The low levels of HeH₇⁸⁺ as a centred hexagonal pyramid

Nucleus 1 (charge 1) is at (0,0,0); nuclei 2–7 (charge 1) are at height z = 0, 3 from the z axis, at azimuths 0°, 60°, …, 300°; nucleus 8 (charge 2) is at (0,0,1.8). They are held fixed. An electron in ℝ³, at distances r₁, …, r₈ from them, has H = −½Δ − 1/r₁ − … − 1/r₇ − 2/r₈ in atomic units. Which levels lie below −2.4642, and in what order?

Bounds are rounded outwards (lower ones down, upper ones up). Gaps come from the printed bounds.

The point group C₆v makes the sites within {2–7} equivalent. Its 6 symmetry sectors are named here by a function that belongs to each, about the centroid, (s) being the invariant one and φ the azimuth; (x,y) and (xy) are 2-fold. The second level of (s) is called 2(s). One s orbital on each of the 8 sites spans 3×(s), (x,y), (xy) and (cos 3φ), and the 24 p orbitals span 4×(s), 5×(x,y), 3×(xy), 2×(cos 3φ), (sin 3φ) and (sin 6φ).

The table gives the distances Rᵢⱼ and, from their unrounded values, the potential of the other charges Zⱼ and ⟨H⟩ (rounded up) in each nucleus's own 1s orbital.
site | to 1 | to 2 | to 3 | to 4 | to 5 | to 6 | to 7 | to 8 | Σ Zⱼ/Rᵢⱼ | 1s energy
1 | 0 | 3 | 3 | 3 | 3 | 3 | 3 | 1.8 | 3.11 | −3.50
2 | 3 | 0 | 3 | 5.20 | 6 | 5.20 | 3 | 3.50 | 2.12 | −2.61
8 | 1.8 | 3.50 | 3.50 | 3.50 | 3.50 | 3.50 | 3.50 | 0 | 2.27 | −4.26

By Birman–Schwinger, the levels below −(2.22)²/2 are as many as the eigenvalues above 2.22 of Σ ZᵢPᵢₙ/n, where Zᵢ is site i's charge and Pᵢₙ projects on its shell n of Sturmians (hydrogen orbitals with exponent 2.22) in the inner product of −½Δ + 2.4642. Past shell N, replacing 1/n by 0 can only lower that count, and by 1/(N+1) only raise it. The larger count is finite once 9/(N+1) < 2.22, from N = 4 on. Interval arithmetic gives these numbers of levels in each sector, and of states in all:
N | (s) | (x,y) | (xy) | others | states | time
2 | ≥0 | ≥0 | ≥0 | ≥0 | ≥0 | 8 ms
3 | ≥1 | ≥0 | ≥0 | ≥0 | ≥1 | 10 ms
4 | 1–7 | 0–3 | 0–2 | 0–1 | 1–18 | 40 ms
6 | 2–4 | 1–2 | 0–1 | 0–1 | 4–11 | 70 ms
8 | 3 | 1 | 0–1 | 0 | 5–7 | 0.1 s
12 | 3 | 1 | 1 | 0 | 7 | 1.9 s
So exactly 7 states, not counting spin, lie below −2.4642.

Moving the exponent from 2.22 until a count changes encloses each level E.
level | N=4 (0.1 s) | N=8 (0.3 s) | N=13 (4.1 s) | functions | last gap/(−E)
1(s) | [−5.86, −3.00] | [−4.51, −4.11] | [−4.37, −4.26] | 695 | 3%
2(s) | [−3.88, −2.27] | [−3.41, −3.24] | [−3.361, −3.324] | 695 | 1%
3(s) | [−3.46, −1.75] | [−2.76, −2.65] | [−2.726, −2.708] | 695 | 0.7%
1(x,y) | [−3.48, −2.09] | [−2.938, −2.893] | [−2.9254, −2.9178] | 1095 | 0.3%
1(xy) | [−3.42, −1.62] | [−2.59, −2.45] | [−2.554, −2.533] | 1083 | 0.8%
Of 7 pairs of levels in different sectors, these columns order 0, 7 and 7. N = 13 proves 1(s) < 2(s) < 1(x,y) < 3(s) < 1(xy).

The first excitation, to 2(s), costs between 0.899 and 1.05.

With all lengths times 0.5, N = 13 gives 1(s) in [−6.808, −6.789], 2(s) in [−4.974, −4.951], 1(x,y) in [−4.8467, −4.8418], 3(s) in [−4.0233, −4.0158] and 1(xy) in [−3.7485, −3.7399]. So these levels have the same order at both sizes.